Local energies for Rydberg atoms with blockade on a graph of five sites and five bonds

The bonds ⟨ij⟩ are 1–2, 1–3, 2–3, 3–4, 4–5. Each atom is 0 or 1 (excited, at energy δ), and bonded atoms are never both excited. Each allowed flip has amplitude −g. Enclose the lowest eigenvalue E₀ for
  (a) g = 1 on sites 3, 5 and 3 elsewhere; δ = 0 on site 3 and −4 elsewhere
  (b) g = 2; δ = −3
  (c) g = 1; δ = −6

Bounds are rounded outwards (lower ones down, upper ones up). Percentages come from the rounded numbers as printed.

(a) No off-diagonal element is positive, so by Perron–Frobenius some ground state is nonnegative and has every symmetry. Up to the site permutation (1 2), the amplitudes (with their weights) are ψ₁ on 00000 (1), ψ₂ on 10000 (2), ψ₃ on 00100 (1), ψ₄ on 00010 (1), ψ₅ on 00001 (1), ψ₆ on 10010 (2), ψ₇ on 10001 (2), ψ₈ on 00101 (1). The weight w counts the configurations that share an amplitude. H is symmetric for the squared norm Σ wψ², and ⟨H⟩ = Σ wψ(Hψ)/Σ wψ². On the amplitudes, H acts as
  (Hψ)₁ = −6ψ₂ − ψ₃ − 3ψ₄ − ψ₅
  (Hψ)₂ = −3ψ₁ − 4ψ₂ − 3ψ₆ − ψ₇
  (Hψ)₃ = −ψ₁ − ψ₈
  (Hψ)₄ = −3ψ₁ − 4ψ₄ − 6ψ₆
  (Hψ)₅ = −ψ₁ − 4ψ₅ − 6ψ₇ − ψ₈
  (Hψ)₆ = −3ψ₂ − 3ψ₄ − 8ψ₆
  (Hψ)₇ = −ψ₂ − 3ψ₅ − 8ψ₇
  (Hψ)₈ = −ψ₃ − ψ₅ − 4ψ₈
The row sums are −11, −11, −2, −13, −12, −14, −12, −6, so E₀ ≥ −14 (Gershgorin).

For any positive ψ, the lowest level is a weighted average of the entry-by-entry ratios Hψ/ψ, as the overlap of ψ with that nonnegative ground state shows. So the least ratio is a lower bound (Barta), while ⟨H⟩ is an upper bound. ψ = (3, 3, 1, 5, 2, 5, 2, 1) gives Hψ = (−36, −38, −4, −59, −24, −64, −25, −7), with ratios of about −12, −12.67, −4, −11.8, −12, −12.8, −12.5, −7. The least gives E₀ ≥ −64/5 = −12.8, and ⟨H⟩ = (−108 − 228 − 4 − 295 − 48 − 640 − 100 − 7)/(9 + 18 + 1 + 25 + 4 + 50 + 8 + 1) = −715/58 ≤ −12.3275.

ψ = (11, 12, 2, 18, 8, 20, 8, 2) gives Hψ = (−136, −149, −13, −225, −93, −250, −100, −18), with ratios of about −12.36, −12.42, −6.5, −12.5, −11.625, −12.5, −12.5, −9. The least gives E₀ ≥ −25/2 = −12.5, and ⟨H⟩ = (−1496 − 3576 − 26 − 4050 − 744 − 10000 − 1600 − 36)/(121 + 288 + 4 + 324 + 64 + 800 + 128 + 4) ≤ −12.4223.

Hence −12.5 ≤ E₀ ≤ −12.4223, a gap of 1.8% of the trial energy's depth below the best unsymmetrized configuration (at −8). Numerically (uncertified) E₀ ≈ −12.4410, so the lower bound has 76% of the slack.

(b) Now
  (Hψ)₁ = −4ψ₂ − 2ψ₃ − 2ψ₄ − 2ψ₅
  (Hψ)₂ = −2ψ₁ − 3ψ₂ − 2ψ₆ − 2ψ₇
  (Hψ)₃ = −2ψ₁ − 3ψ₃ − 2ψ₈
  (Hψ)₄ = −2ψ₁ − 3ψ₄ − 4ψ₆
  (Hψ)₅ = −2ψ₁ − 3ψ₅ − 4ψ₇ − 2ψ₈
  (Hψ)₆ = −2ψ₂ − 2ψ₄ − 6ψ₆
  (Hψ)₇ = −2ψ₂ − 2ψ₅ − 6ψ₇
  (Hψ)₈ = −2ψ₃ − 2ψ₅ − 6ψ₈
The row sums are −10, −9, −7, −9, −11, −10, −10, −10, so E₀ ≥ −11.

ψ = (3, 3, 2, 3, 4, 3, 4, 3) gives Hψ = (−30, −29, −18, −27, −40, −30, −38, −30), with ratios of about −10, −9.67, −9, −9, −10, −10, −9.5, −10. The least gives E₀ ≥ −10, and ⟨H⟩ = (−90 − 174 − 36 − 81 − 160 − 180 − 304 − 90)/(9 + 18 + 4 + 9 + 16 + 18 + 32 + 9) = −223/23 ≤ −9.6956.

ψ = (11, 11, 7, 10, 15, 11, 14, 12) gives Hψ = (−108, −105, −67, −96, −147, −108, −136, −116), with ratios of about −9.82, −9.55, −9.57, −9.6, −9.8, −9.82, −9.71, −9.67. The least gives E₀ ≥ −108/11 ≥ −9.8182, and ⟨H⟩ = (−1188 − 2310 − 469 − 960 − 2205 − 2376 − 3808 − 1392)/(121 + 242 + 49 + 100 + 225 + 242 + 392 + 144) ≤ −9.7082.

Hence −9.8182 ≤ E₀ ≤ −9.7082, a gap of 3.0% of the trial energy's depth below the best unsymmetrized configuration (at −6). Numerically E₀ ≈ −9.7094, so the lower bound has 99% of the slack.

(c) Now
  (Hψ)₁ = −2ψ₂ − ψ₃ − ψ₄ − ψ₅
  (Hψ)₂ = −ψ₁ − 6ψ₂ − ψ₆ − ψ₇
  (Hψ)₃ = −ψ₁ − 6ψ₃ − ψ₈
  (Hψ)₄ = −ψ₁ − 6ψ₄ − 2ψ₆
  (Hψ)₅ = −ψ₁ − 6ψ₅ − 2ψ₇ − ψ₈
  (Hψ)₆ = −ψ₂ − ψ₄ − 12ψ₆
  (Hψ)₇ = −ψ₂ − ψ₅ − 12ψ₇
  (Hψ)₈ = −ψ₃ − ψ₅ − 12ψ₈
The row sums are −5, −9, −8, −9, −10, −14, −14, −14, so E₀ ≥ −14.

ψ = (1, 2, 1, 2, 3, 5, 6, 5) gives Hψ = (−10, −24, −12, −23, −36, −64, −77, −64), with ratios of about −10, −12, −12, −11.5, −12, −12.8, −12.83, −12.8. The least gives E₀ ≥ −77/6 ≥ −12.8334, and ⟨H⟩ = (−10 − 96 − 12 − 46 − 108 − 640 − 924 − 320)/(1 + 8 + 1 + 4 + 9 + 50 + 72 + 25) = −1078/85 ≤ −12.6823.

ψ = (2, 5, 3, 4, 8, 12, 18, 15) gives Hψ = (−25, −62, −35, −50, −101, −153, −229, −191), with ratios of about −12.5, −12.4, −11.67, −12.5, −12.625, −12.75, −12.72, −12.73. The least gives E₀ ≥ −51/4 = −12.75, and ⟨H⟩ = (−50 − 620 − 105 − 200 − 808 − 3672 − 8244 − 2865)/(4 + 50 + 9 + 16 + 64 + 288 + 648 + 225) = −4141/326 ≤ −12.7024.

Hence −12.75 ≤ E₀ ≤ −12.7024, a gap of 6.8% of the trial energy's depth below the best unsymmetrized configuration (at −12). Numerically E₀ ≈ −12.7046, so the lower bound has 95% of the slack.